A ladder of bounds on the lowest ¹Ag, ³B₃u and ¹B₃u levels of Li₂H₂⁶⁺ (60° rhombus, R = 0.8 bohr)

Two electrons move in the continuum around fixed nuclei: Li(1), H(1), Li(2) and H(2) go round a rhombus of side R, whose angle at Li(1) is 60°, where R = 0.8. In atomic units Ĥ = h₁ + h₂ + 1/r₁₂, with h = −∇²/2 − 3/r_Li(1) − 1/r_H(1) − 3/r_Li(2) − 1/r_H(2). Energies omit the nuclear repulsion, 1/0.8 + 4·3/0.8 + 9/1.3856 ≈ 22.745. The point group is D2h, with Li(1) at (0.69, 0, 0), H(1) at (0, 0.40, 0), Li(2) at (−0.69, 0, 0) and H(2) at (0, −0.40, 0). In each of the sectors ¹Ag (totally symmetric), ³B₃u (transforming like x) and ¹B₃u, the levels are E₀ ≤ E₁ ≤ …, with each multiplet counted once. Enclose E₀.

Bounds are rounded outwards (lower ones and ρ down, upper ones up). Percentage gaps come from the printed numbers.

The simplest bound unites the centres. With the hydrogen-like g_A = −∇²/2 − 8/r_A, h = (3/8)g_Li(1) + (1/8)g_H(1) + (3/8)g_Li(2) + (1/8)g_H(2), so dropping the repulsion and filling each g's shells gives at least −64 for singlets (1s²) and −40 for triplets (1s 2s). The states of h below −1.45 are counted by the eigenvalues above 1 of its Birman–Schwinger kernel. Expanding that in 2024 Sturmians, with a bound on the rest, shows that eigenvalue number 31 is at most 0.983, so there are only 30: 8×ag + 5×b₃u + 5×b₂u + 5×b₁u + 2×b₁g + 2×b₂g + 2×b₃g + au. Gaussian orbitals |i⟩ approximate those, and 2×ag + b₁g + b₂g + b₁u more allow for correlation. Bounds on their residuals prove h ≥ Σ eᵢ|i⟩⟨i| − 1.45(1 − P), where P projects on all 35. These are the main ones used below, with their radius about the centre of charge, their mean inverse distance from each kind of centre (which shows where they sit) and their e:

orbital | √⟨r²⟩ | ⟨1/r_Li(1)⟩ | ⟨1/r_H(1)⟩ | e
1ag | 0.716 | 1.78 | 1.58 | −9.995
1b₃u | 0.846 | 2.05 | 1.22 | −8.634
2ag | 1.0 | 1.42 | 1.36 | −5.043
3ag | 1.6 | 0.81 | 0.80 | −4.024
2b₃u | 1.9 | 0.78 | 0.65 | −3.402

¹Ag has 10·11/2 (ag⊗ag) + 5·6/2 (b₃u⊗b₃u) + 5·6/2 (b₂u⊗b₂u) + 6·7/2 (b₁u⊗b₁u) + 3·4/2 (b₁g⊗b₁g) + 3·4/2 (b₂g⊗b₂g) + 2·3/2 (b₃g⊗b₃g) + 1·2/2 (au⊗au) = 122 configurations. ³B₃u has 10·5 (ag⊗b₃u) + 5·3 (b₂u⊗b₁g) + 6·3 (b₁u⊗b₂g) + 2·1 (b₃g⊗au) = 85 configurations. ¹B₃u has 10·5 (ag⊗b₃u) + 5·3 (b₂u⊗b₁g) + 6·3 (b₁u⊗b₂g) + 2·1 (b₃g⊗au) = 85 configurations. Without repulsion a configuration has its bare energy, the sum of its e. A state with an electron outside P is only known to lie above −9.995 − 1.45 = −11.445, a ceiling on every bound from these orbitals. Bazley's projection restores part of the repulsion: by Cauchy–Schwarz, 1/r₁₂ is at least the operator that is (Q r₁₂ Q)⁻¹ on a set Q of configurations and 0 elsewhere, so that replacement lowers every level.

Alone in Q, a configuration is lifted by 1/⟨r₁₂⟩, which is less than its true ⟨1/r₁₂⟩, while the others stay at their bare energies. The lowest few are:

sector | configuration | bare | ⟨r₁₂⟩ | bare + 1/⟨r₁₂⟩ | ⟨1/r₁₂⟩
¹Ag | (1ag)² | −9.995 − 9.995 = −19.990 | 0.9202 | −18.90 | 1.45
¹Ag | (1b₃u)² | −8.634 − 8.634 = −17.268 | 1.060 | −16.32 | 1.45
¹Ag | 1ag 2ag | −9.995 − 5.043 = −15.038 | 1.086 | −14.12 | 1.38
¹Ag | 1ag 3ag | −9.995 − 4.024 = −14.019 | 1.601 | −13.39 | 0.822
³B₃u | 1ag 1b₃u | −9.995 − 8.634 = −18.629 | 1.302 | −17.86 | 0.857
³B₃u | 1b₃u 2ag | −8.634 − 5.043 = −13.677 | 1.361 | −12.94 | 0.922
³B₃u | 1ag 2b₃u | −9.995 − 3.402 = −13.397 | 1.867 | −12.86 | 0.639
³B₃u | 1b₃u 3ag | −8.634 − 4.024 = −12.658 | 1.675 | −12.06 | 0.701
¹B₃u | 1ag 1b₃u | −9.995 − 8.634 = −18.629 | 0.7024 | −17.21 | 1.91
¹B₃u | 1b₃u 2ag | −8.634 − 5.043 = −13.677 | 1.012 | −12.69 | 1.41
¹B₃u | 1ag 2b₃u | −9.995 − 3.402 = −13.397 | 1.855 | −12.86 | 0.721
¹B₃u | 1b₃u 3ag | −8.634 − 4.024 = −12.658 | 1.663 | −12.06 | 0.778

With Q made of all configurations of the lowest orbitals (31 s in all), each sector's first two levels are bounded as follows:

orbitals | size of Q in ¹Ag | E₀ ≥ | E₁ ≥ | size of Q in ³B₃u | E₀ ≥ | E₁ ≥ | size of Q in ¹B₃u | E₀ ≥ | E₁ ≥
1 | 1 | −18.904 | −17.268 | 0 | −18.629 | −13.677 | 0 | −18.629 | −13.677
2 | 2 | −18.837 | −16.185 | 1 | −17.861 | −13.677 | 1 | −17.206 | −13.677
3 | 3 | −18.830 | −16.183 | 1 | −17.861 | −13.677 | 1 | −17.206 | −13.677
4 | 4 | −18.825 | −16.182 | 1 | −17.861 | −13.677 | 1 | −17.206 | −13.677
6 | 9 | −18.792 | −16.113 | 3 | −17.826 | −13.397 | 3 | −17.152 | −13.397
9 | 13 | −18.788 | −16.089 | 8 | −17.819 | −12.908 | 8 | −17.115 | −12.851
13 | 22 | −18.783 | −16.088 | 12 | −17.819 | −12.908 | 12 | −17.114 | −12.851
30 | 91 | −18.772 | −16.065 | 62 | −17.811 | −12.879 | 62 | −17.090 | −12.819
32 | 103 | −18.751 | −16.055 | 72 | −17.807 | −12.877 | 72 | −17.070 | −12.817
35 | 122 | −18.739 | −16.029 | 85 | −17.803 | −12.865 | 85 | −17.045 | −12.807

For a normalized ψ of K symmetrized correlated Gaussians, λ = ⟨Ĥ⟩ is an upper bound and r = (Ĥ − λ)ψ is the residual. If λ < ρ ≤ E₁, then (Ĥ − E₀)(Ĥ − ρ) ≥ 0, which gives Temple's E₀ ≥ λ − ‖r‖²/(ρ − λ). Even with half its kinetic energy, h is certified to stay above −14.9. So with T the electrons' kinetic energy and any s > 0, Ĥ + c ≥ (T + s)/2 for c = 29.8 + s/2. Dividing the product by Ĥ + c discounts the residual's short wavelengths, and gives the weighted bound E₀ ≥ λ − μ(ρ + c)/(ρ − λ) for a certified μ ≥ 2⟨r|(T + s)⁻¹|r⟩. Both norms are rounded up far enough to cover the rounding of λ.

¹Ag has ρ = −16.029, s = 5 and c = 32.3:

K | λ | ‖r‖² | μ | Temple's bound | weighted bound | seconds
2 | −18.330 | 34.8 | 0.560 | −33.5 | −22.290 | 0.1
4 | −18.523 | 26.9 | 0.274 | −29.4 | −20.311 | 0.3
8 | −18.627 | 16.2 | 0.0671 | −24.87 | −19.048 | 0.7
16 | −18.6504 | 7.39 | 0.0140 | −21.47 | −18.7373 | 1.4
32 | −18.6554 | 4.30 | 0.00182 | −20.30 | −18.6667 | 3.7
64 | −18.65603 | 1.52 | 0.000207 | −19.235 | −18.65732 | 12
128 | −18.656103 | 0.561 | 1.92×10⁻⁵ | −18.870 | −18.656222 | 44

In the last row ρ − λ = 2.627103, so the weighted bound subtracts 1.92×10⁻⁵·16.271/2.627103 ≤ 0.000119.

³B₃u has ρ = −12.865, s = 5 and c = 32.3:

K | λ | ‖r‖² | μ | Temple's bound | weighted bound | seconds
2 | −17.534 | 44.8 | 0.457 | −27.13 | −19.437 | 0.2
4 | −17.689 | 28.1 | 0.156 | −23.52 | −18.318 | 0.4
8 | −17.751 | 14.5 | 0.0345 | −20.72 | −17.889 | 1
16 | −17.7648 | 7.47 | 0.00611 | −19.29 | −17.7891 | 2.0
32 | −17.76691 | 3.63 | 0.000791 | −18.508 | −17.77005 | 4.2
64 | −17.767182 | 1.23 | 7.27×10⁻⁵ | −18.019 | −17.767471 | 13
128 | −17.7672065 | 0.654 | 6.75×10⁻⁶ | −17.901 | −17.7672333 | 47

In the last row ρ − λ = 4.9022065, so the weighted bound subtracts 6.75×10⁻⁶·19.435/4.9022065 ≤ 0.0000268.

¹B₃u has ρ = −12.807, s = 5 and c = 32.3:

K | λ | ‖r‖² | μ | Temple's bound | weighted bound | seconds
2 | −16.572 | 39.8 | 0.490 | −27.2 | −19.109 | 0.2
4 | −16.737 | 28.1 | 0.173 | −23.89 | −17.596 | 0.4
8 | −16.797 | 17.2 | 0.0674 | −21.11 | −17.127 | 0.8
16 | −16.8207 | 7.37 | 0.0114 | −18.66 | −16.8761 | 1.8
32 | −16.82487 | 3.37 | 0.00166 | −17.664 | −16.83293 | 4.3
64 | −16.825481 | 1.61 | 0.000169 | −17.227 | −16.826301 | 13
128 | −16.8255406 | 0.568 | 1.38×10⁻⁵ | −16.967 | −16.8256076 | 46

In the last row ρ − λ = 4.0185406, so the weighted bound subtracts 1.38×10⁻⁵·19.493/4.0185406 ≤ 0.0000670.

Here are the lower bounds together. In brackets is each one's gap to the best upper bound, relative to the ionization energy (the ion's ground energy, from a separate trial function, less this level's upper bound: −9.984 + 18.656 = 8.672 for ¹Ag, −9.984 + 17.767 = 7.783 for ³B₃u, −9.984 + 16.825 = 6.841 for ¹B₃u).

method | ¹Ag | ³B₃u | ¹B₃u
united centres | −64 (523%) | −40 (286%) | −64 (690%)
bare | −19.990 (15%) | −18.629 (11%) | −18.629 (26%)
Bazley, one configuration | −18.904 (2.9%) | −17.861 (1.2%) | −17.206 (5.6%)
Bazley, 35 orbitals | −18.739 (0.96%) | −17.803 (0.46%) | −17.045 (3.2%)
Temple | −18.870 (2.5%) | −17.901 (1.7%) | −16.967 (2.1%)
weighted | −18.656222 (0.0014%) | −17.7672333 (0.00034%) | −16.8256076 (0.00098%)
E₀ ∈ | [−18.656222, −18.656103] | [−17.7672333, −17.7672065] | [−16.8256076, −16.8255406]

³B₃u − ¹Ag is in [0.8888697, 0.8890155], and the first row whose bound on ³B₃u proves that order is "bare". ¹B₃u − ¹Ag is in [1.8304954, 1.8306814], and the first row whose bound on ¹B₃u proves that order is "bare". Adding at least 22.745 for the centres puts ¹Ag above 4.088, at least 13.088 above separated ground-state Li²⁺ + Li²⁺ + H⁺ + H⁺ (−9/2 − 9/2 = −9). Adding at least 22.745 for the centres puts ³B₃u above 4.977, at least 13.977 above separated ground-state Li²⁺ + Li²⁺ + H⁺ + H⁺. The lowest triplet is ³B₃u, as the same methods give ³B₂u ≥ −14.639, ³B₁u ≥ −14.212, ³Ag ≥ −14.117 and at least −13.297 in every other sector. The last trial functions have these means, which are not bounds (Σ runs over the electrons, and equivalent centres are averaged):

state | kinetic energy | r₁₂ | 1/r₁₂ | Σ1/r_Li(1) | Σ1/r_H(1)
¹Ag | 7.615 | 1.07 | 1.192 | 3.554 | 3.069
³B₃u | 9.936 | 1.34 | 0.828 | 3.840 | 2.746
¹B₃u | 8.831 | 0.791 | 1.664 | 3.614 | 2.816